Nucleation of superconductivity at a surface in a stepped magnetic field

The linearized Ginzburg–Landau operator H = −∂²/∂x² + (−i∂/∂y − A(x))² acts in the continuum half-plane, with ∂ψ/∂x = ½ψ at x = 0. The field B = A′ is 0 for 0 < x < 2 and 1 for x > 2, and A(0) = 0. Enclose E, the bottom of the spectrum.

Bounds are rounded outwards (lower ones down, upper ones up), and the least values of G and the parabolas' minima are rounded down. Gaps come from the printed numbers.

Here A = 0 and x − 2 in turn. For ψ = e^(iky)f(x), the potential for f is (A − k)², with lowest level E(k).

From above, take f = 8 + 2x − x² on 0 < x < 4, and 0 elsewhere.
x | ∫f² | ∫f′² | ∫Af² | ∫A²f²
0 to 2 | 752/5 | 8/3 | 0 | 0
2 to 4 | 272/5 | 104/3 | 464/15 | 2816/105
The best k is ⟨A⟩ ≈ 0.1510, with energy 0.1823 + 0.1310 − 0.0228 + 0.1563 (the last from the boundary), so E ≤ 0.447.

At k = 0.1, for any continuous F, expanding ∫(f′ + Ff)² ≥ 0 bounds E(k) by the least of G = F′ − F² + (A − 0.1)².
x | F | G | least
0 to 0.25 | −0.5 + 0.6x | 0.36 + 0.6x − 0.36x² | 0.360
0.25 to 0.5 | −0.47 + 0.48x | 0.2691 + 0.4512x − 0.2304x² | 0.367
0.5 to 0.75 | −0.43 + 0.4x | 0.2251 + 0.344x − 0.16x² | 0.357
0.75 to 1 | −0.4 + 0.36x | 0.21 + 0.288x − 0.1296x² | 0.353
1 to 1.25 | −0.4 + 0.36x | 0.21 + 0.288x − 0.1296x² | 0.367
1.25 to 1.5 | −0.4 + 0.36x | 0.21 + 0.288x − 0.1296x² | 0.350
1.5 to 1.75 | −0.46 + 0.4x | 0.1984 + 0.368x − 0.16x² | 0.352
1.75 to 2 | −0.6 + 0.48x | 0.13 + 0.576x − 0.2304x² | 0.360
2 to 2.25 | −0.84 + 0.6x | 4.3044 − 3.192x + 0.64x² | 0.362
2.25 to 2.5 | −0.93 + 0.64x | 4.1851 − 3.0096x + 0.5904x² | 0.351
2.5 to 2.75 | −1.03 + 0.68x | 4.0291 − 2.7992x + 0.5376x² | 0.385
2.75 to 3 | −0.92 + 0.64x | 4.2036 − 3.0224x + 0.5904x² | 0.356
above 3 | −1.7 + 0.9x | 2.42 − 1.14x + 0.19x² | 0.710
The boundary term has the right sign, as F(0) = −0.5 ≥ −0.5, so E(0.1) ≥ 0.350, against an uncertified estimate of 0.395.

Outside −2.5 ≤ k ≤ 2.5, |A − k| ≥ 2.5 for 0 ≤ x ≤ 2. Any zero of A − k then has 2.5 magnetic lengths of uniform field on each side. Cut out with Neumann ends, that oscillator starts above 0.98|B|, and the potential is higher everywhere else, so E(k) ≥ 0.98. In between, E(k) − k² is a minimum of functions linear in k, so it's concave and lies above its chords. Fine step potentials bound E(k) at each node:
k | E(k) ≥ | parabola below E back to the last node (rounded) | its minimum
−2.5 | 6.840 | – | –
−0.4 | 0.623 | k² − 0.0605k + 0.4388 | 0.623 at −0.4
0.1 | 0.395 | k² − 0.1560k + 0.4006 | 0.394 at 0.08
0.3 | 0.424 | k² − 0.2550k + 0.4105 | 0.394 at 0.13
1 | 0.829 | k² − 0.7214k + 0.5504 | 0.420 at 0.36
1.7 | 0.988 | k² − 2.4729k + 2.3019 | 0.773 at 1.24
2.5 | 0.999 | k² − 4.1863k + 5.2146 | 0.833 at 2.09
The weakest stretch, 0.1 to 0.3, gives E ≥ 0.394.

Finite elements at k = 0.109 give E ≤ 0.395023. Adding nodes where the bound is weakest, with each E(k) bounded to five places:
nodes | weakest k | lower | gap/max abs(B) | seconds
2 | 0.58 | −2.7 | 3.1 | 0.5
4 | 1.69 | 0.349 | 0.046 | 0.8
7 | 0.13 | 0.39435 | 6.7e-4 | 1
10 | 0.11 | 0.395006 | 1.7e-5 | 2
With 10 nodes, the parabolas stay above the unrounded upper bound outside [0.1, 0.14], so any minimizing k lies there.

At k = 0.109, ⟨x⟩ ≈ 1.34, ⟨(A − k)²⟩ ≈ 0.0785 and E″ ≈ 1.7, and the regions hold 0.7830 and 0.2170 of the state (uncertified). The band dips at least 0.604 below the bulk Landau level 1.